Bounds on the addition energy of a 10-site piece of the triangular lattice in the Hubbard model

The sites, with one orbital each, lie on a triangular grid:

 1   2       3
   4   5   6   7
     8   9
      10

The 16 nearest-neighbour bonds are 1–2, 4–5–6–7, 8–9–10, 1–4, 2–4, 2–5, 3–6, 3–7, 4–8, 5–8, 5–9, 6–9 and 8–10. The Hamiltonian is H = −t Σ hᵢⱼ + U Σ nᵢ↑nᵢ↓, where hᵢⱼ = Σσ (c†ᵢσ cⱼσ + h.c.) hops along a bond. Here t = −1 and U = 12, so energies are in units of |t|.

E(N) is the lowest energy of this finite lattice model with N electrons and any spin. We bound Δ = E(12) + E(10) − 2E(11).

Bounds are rounded outwards (lower ones down, upper ones up). Differences and percentages come from the printed numbers.

The one-electron levels are −2.0323, −1.8014, −1.5611, −1, −0.8634, −0.2888, 0.1682, 1.6194, 2.1305 and 3.6289, so 11 free electrons leave an open shell, with one in the orbital at −0.2888. Site by site, the frontier orbital is (0.43, 0.27, −0.18, −0.40, −0.12, 0.23, −0.18, −0.48, 0.41, 0.24) at −0.2888.

energy | N = 10 | N = 11 | N = 12 | second difference
free electrons | −14.5164 | −14.8052 | −15.0940 | 0.0000
least interaction energy | 0 | 12 | 24 | 0
best determinant found (upper bounds) | −1.839 | 8.072 | 18.551 | 0.568
Lanczos vector (upper bounds) | −2.626 | 6.416 | 16.223 | 0.765

The Lanczos vectors have spins 0, 1/2 and 0. To prove Δ > 0, lower bounds on E(10) and E(12) must add up to more than 2×(6.416) = 12.832. For each N we minimize ⟨H⟩ over moments for which ⟨A†B⟩ is a positive semidefinite matrix and ⟨A†(Σnᵢ − N)⟩ = 0, averaging over the symmetry (3↔7), and verify the dual solution in interval arithmetic. For N = 11 every multiplet has a member with total Sᶻ = ½, so that is fixed too. Rung 0 draws A and B from 1, cᵢσ, nᵢ, nᵢ↑nᵢ↓, cᵢ↑cᵢ↓ and the spins Sᵢ, and each later rung adds a family, all together with adjoints, spin-rotated images and i ↔ j.

rung | added | most moments | seconds | E(10) ≥ | E(11) ≥ | E(12) ≥ | Δ ≥ | Δ ≤
0 | – | 505 | 0.4 | −14.211 | −2.785 | 8.912 | −18.131 | 19.167
1 | nᵢ↓cᵢ↑ on the 10 sites | 725 | 0.6 | −4.575 | 4.745 | 14.640 | −2.767 | 4.107
2 | Sᶻᵢcⱼ↑ + S⁻ᵢcⱼ↓ on the 16 bonds | 2303 | 6.2 | −3.100 | 5.668 | 15.576 | −0.356 | 2.261
3 | Sᵢ×Sⱼ on the 16 bonds | 2569 | 9.0 | −3.047 | 5.685 | 15.584 | −0.295 | 2.227

No rung decides the sign of Δ, which the trial states put at 0.765. The last brackets on the three energies are 0.421, 0.731 and 0.639 wide, which makes that on Δ 2.522 wide, or 330% of the trial states' |Δ|.

Rung 3 gives these bounds when it is told less about the sector.

rung 3 with | E(10) ≥ | E(11) ≥ | E(12) ≥ | Δ ≥ | Δ ≤
no condition on Sᶻ | −3.047 | 5.653 | 15.584 | −0.295 | 2.291
only ⟨Σnᵢ⟩ = N | −3.047 | 5.653 | 15.584 | −0.295 | 2.291

These are some of the last rung's uncertified moments, with the symmetry-averaged trial states' in brackets.

moment | N = 10 | N = 11 | N = 12
⟨n₁⟩ | 1.002 (1.004) | 1.040 (1.020) | 1.134 (1.182)
⟨n₂⟩ | 0.998 (0.997) | 1.084 (1.088) | 1.216 (1.238)
⟨n₃⟩ | 1.001 (1.003) | 1.042 (1.051) | 1.155 (1.139)
⟨n₄⟩ | 0.998 (0.996) | 1.139 (1.123) | 1.269 (1.292)
⟨n₅⟩ | 1.002 (0.999) | 1.175 (1.220) | 1.241 (1.225)
⟨n₆⟩ | 0.999 (0.998) | 1.134 (1.156) | 1.261 (1.274)
⟨n₈⟩ | 0.999 (0.999) | 1.132 (1.085) | 1.219 (1.177)
Σ⟨nᵢ↑nᵢ↓⟩ | 0.249 (0.210) | 1.192 (1.187) | 2.159 (2.171)

Around other electron numbers, rung 3 gives:

N | E(N) ≥ | E(N) ≤ | Δ ≥ | trial Δ | Δ ≤
7 | −8.381 | −7.755 | – | – | –
8 | −7.553 | −6.656 | −1.035 | 0.478 | 2.272
9 | −5.966 | −5.079 | −0.442 | 0.876 | 2.650
10 | −3.047 | −2.626 | 4.971 | 6.589 | 7.431
11 | 5.685 | 6.416 | −0.295 | 0.765 | 2.227
12 | 15.584 | 16.223 | −0.578 | 0.594 | 1.872
13 | 26.183 | 26.624 | −0.411 | 0.577 | 1.459
14 | 37.253 | 37.602 | 0.378 | 1.260 | 1.958
15 | 49.399 | 49.840 | – | – | –